Torsional levels of 2-vinylpyrimidine

Let φ be the N–C–C–C dihedral angle of 2-vinylpyrimidine (SMILES C=Cc1ncccn1). In cm⁻¹, on 2π-periodic functions,

H = −(d/dφ)F(d/dφ) + V, F = 1.46 + 0.06 cos 2φ,
V = 1152 − 1212 cos 2φ + 60 cos 4φ.

V was fitted to MP2/def2-TZVP energies along a relaxed scan (rms error 6 cm⁻¹), and F to the inverse reduced moment of inertia; the rounded numbers define H. Let E₀ < E₁ < … be the levels whose states are even in φ and have period π. Bound the ground level E₀ and the spacings above it, and find what they prove about the shape of 2-vinylpyrimidine. All claims are about this model, not about experiment.

Bounds, including derived ones, the tabulated min U and any figure marked "at least" or "at most", are rounded outwards (lower ones down, upper ones up). Percentages come from the printed numbers.

Between 0° and 90°, V peaks at 90° (2424.0). The well at 0° has V = 0.000 and V″ = 3888.00, so its harmonic quantum is √(2·1.52000·3888.00) = 108.718 and its harmonic ground level 54.359.

For any S(φ), Barta's inequality with exp S gives E₀ ≥ min U, where U = V − (FS′)′ − FS′². A cosine series S makes U a polynomial in cos 2φ, whose minimum is checked by Sturm's theorem.

S = 8.8 cos 2φ gives U ≈ 925.88 − 1165.25 cos 2φ + 288.24 cos 4φ + 4.65 cos 6φ, with the minimum 53.16 at 6°.

S = 11.8665 cos 2φ − 0.7407 cos 4φ gives a U with the minima 54.1345 at 0° and 54.1347 at 12°.

S = 13.173955 cos 2φ − 1.266526 cos 4φ + 0.0889275 cos 6φ gives a U with the minima 54.16139 at 5° and 54.16140 at 16°.

cosines in S | best min U found | distance to the upper bound 54.162667, relative to the zero-point energy 54.2 | time
1 | 53.1 | 2.0% | 80 ms
2 | 54.134 | 0.053% | 100 ms
3 | 54.1613 | 0.0025% | 200 ms
4 | 54.162590 | 0.00014% | 300 ms

Excited levels need another argument. Keep cos mφ for even m ≤ M. Within the omitted waves H ≥ 1.4m², and only the first 2 of them couple back, so a finite matrix bounds every level from below. That floor passes E₁ only from m ≈ √(269.8/1.4) = 13.9. The upper ends are Ritz values, and the results after this table use M = 36.

M | E₀ | E₁ | time
6 | [−228, 89] | [131, 688] | 4 ms
12 | [−50, 56] | [61, 312] | 6 ms
18 | [54.136, 54.169] | [224, 271] | 6 ms
24 | [54.162660, 54.162671] | [269.8333, 269.8403] | 9 ms
30 | [54.162666, 54.162667] | [269.838219, 269.838221] | 10 ms
36 | [54.162666, 54.162667] | [269.838219, 269.838220] | 10 ms

In this table Barta's bound with 4 cosines is passed at M = 24. The lowest harmonic level, 54.359, is too high by at least 0.19.

With E₁ in [269.838219, 269.838220], the spacing E₁ − E₀ is 215.67 to 215.68. The same truncation works in the other sectors, where the bounds are subtracted before rounding. Among sin mφ with even m, the lowest level is 108.15 to 108.16 above E₀. Among cos mφ with odd m, the lowest level is at most 9×10⁻¹⁰ above E₀. Among sin mφ with odd m, the lowest level is 108.15 to 108.16 above E₀. E₀ is about 2369.8 below the lowest peak, at 90°.

Gaps and ratios use the printed bounds unless stated. Intermediate decimals and uncertified values are each rounded from full precision.